Is Seidl's plan optimal for two electrons with a softened Coulomb repulsion?

On a continuous line, the unit cells from x = 0 to 10 have constant densities ρ = A 0.1, B 0.15, C 0.2, D 0.25, E 0.3, F 0.3, G 0.25, H 0.2, J 0.15, K 0.1. Pairs at distance d repel with w = 1/√(d² + 42.25). V is the least mean repulsion of any plan, a joint distribution of the 2 positions with density ρ.

Bounds on V are rounded outwards (lower ones down, upper ones up), and percentages come from the printed numbers. Numbers after “at least” are rounded down, and those after “within” up, as is the constant κ.

With ∫xρ = 10 and ∫x²ρ ≈ 61.67, the mean d² of a pair is at most 2(61.67 − 100/2) ≈ 23.3, which would need a fixed centre of mass. As w is falling and convex in d², V ≥ 0.123.

The running totals of ρ are 0.1, 0.25, 0.45, 0.7, 1, 1.3, 1.55, 1.75, 1.9, 2. Seidl's plan puts particles where they reach t and t + 1, for t uniform in (0, 1), moving linearly through
t | positions | repulsion, at the unrounded positions
0 | 0, 5 | 0.122
0.1 | 1, 5.33 | 0.128
0.25 | 2, 5.83 | 0.133
0.3 | 2.25, 6 | 0.133
0.45 | 3, 6.6 | 0.135
0.55 | 3.4, 7 | 0.135
0.7 | 4, 7.75 | 0.133
0.75 | 4.17, 8 | 0.133
0.9 | 4.67, 9 | 0.128
1 | 5, 10 | 0.122
Integrating over t gives V ≤ 0.13099964. The plan would be optimal if w were convex in d, but w is concave below d ≈ 4.60. The tangent at d = 8.27 stays under w down to 0, and using it on that stretch makes w convex and gives V ≥ 0.12541111. The two differ because neighbours come within 3.60.

A plan on cell centres becomes a continuous one, with the same distances, when all particles slide together across their cells. This one gives V ≤ 0.12920:
probability | cells | d | repulsion, rounded
0.1 | AG | 6 | 0.11305
0.15 | BH | 6 | 0.11305
0.05 | CH | 5 | 0.12194
0.15 | CJ | 6 | 0.11305
0.15 | DG | 3 | 0.13969
0.1 | DK | 6 | 0.11305
0.3 | EF | 1 | 0.15206

For a lower bound, take any plan and round each coordinate up or down at random, independently and without bias, to a mesh of spacing h. That adds a variance of h²/6 on average, so if w″ ≤ κ the repulsion rises by at most κh²/6 for each pair. Here w″ peaks at d² = 63.375, and κ = 0.000737 suffices. Whatever the plan, each cell's weight goes equally to its ends, giving node occupations m. So for any potential u on the nodes, the rounded plan costs at least the mesh bound, Σmu + min(repulsion − Σu), minimized over all their configurations. For h = 1, with an optimal u rounded:
x = 0, 1, 2, 3, 4, 5, 6, 7, 8, 9, 10: m = 0.05, 0.125, 0.175, 0.225, 0.275, 0.3, 0.275, 0.225, 0.175, 0.125, 0.05; u = 0.00374, 0.01211, 0.021, 0.0299, 0.03774, 0.03953, 0.03451, 0.02615, 0.01726, 0.00836, 0
Rounded down, Σmu is 0.053780 and the minimum is 0.074782, with particles at 3 and 8.

Finer meshes, with upper bounds from sliding plans across cells of side h (the best of which stands for V in gap/V), give
h | nodes | mesh bound | κh²/6, rounded up | V ≥ | V ≤ | gap/V | time
1 | 11 | 0.12856 | 0.00013 | 0.12843 | 0.12920 | 0.60% | <0.01 s
1/2 | 21 | 0.128845 | 0.000031 | 0.128814 | 0.129009 | 0.15% | <0.01 s
1/4 | 41 | 0.128917 | 0.000008 | 0.128909 | 0.128960 | 0.040% | 0.01 s
1/8 | 81 | 0.1289370 | 0.0000020 | 0.1289350 | 0.1289463 | 0.0088% | 0.02 s
1/16 | 161 | 0.12894130 | 0.00000048 | 0.12894082 | 0.12894362 | 0.0022% | 0.04 s
1/32 | 321 | 0.12894236 | 0.00000012 | 0.12894224 | 0.12894297 | 0.00057% | 0.1 s

In the finest mesh plan, particles come as close as 0.031, and the centre of mass has variance 0.60, against 1.8 in Seidl's. A particle's mean distance to its nearest neighbour, by its cell, is (uncertified)
cell | A | B | C | D | E | F | G | H | J | K
Seidl's plan | 4.67 | 4.08 | 3.70 | 3.65 | 4.23 | 4.23 | 3.65 | 3.70 | 4.08 | 4.67
mesh plan | 6.08 | 5.60 | 5.50 | 4.60 | 1.00 | 1.00 | 4.60 | 5.50 | 5.60 | 6.08

The best of these bounds are 0.12894224 ≤ V ≤ 0.12894297, so Seidl's plan is too high by at least 1.5%. Changing the range in w = 1/√(d² + s), and taking the better of the mesh h = 1/16 and the bounds from Seidl's plan:
s | V ≥ | V ≤ | Seidl's plan | which is
4 | 0.2247 | 0.2248 | 0.2248 | optimal, as the tangent at d = 2.55 leaves w unchanged at all its distances
16 | 0.17628 | 0.17630 | 0.17700 | too high by at least 0.39%
110.25 | 0.08756 | 0.08758 | 0.08897 | too high by at least 1.5%
380.25 | 0.049849 | 0.049850 | 0.050228 | too high by at least 0.75%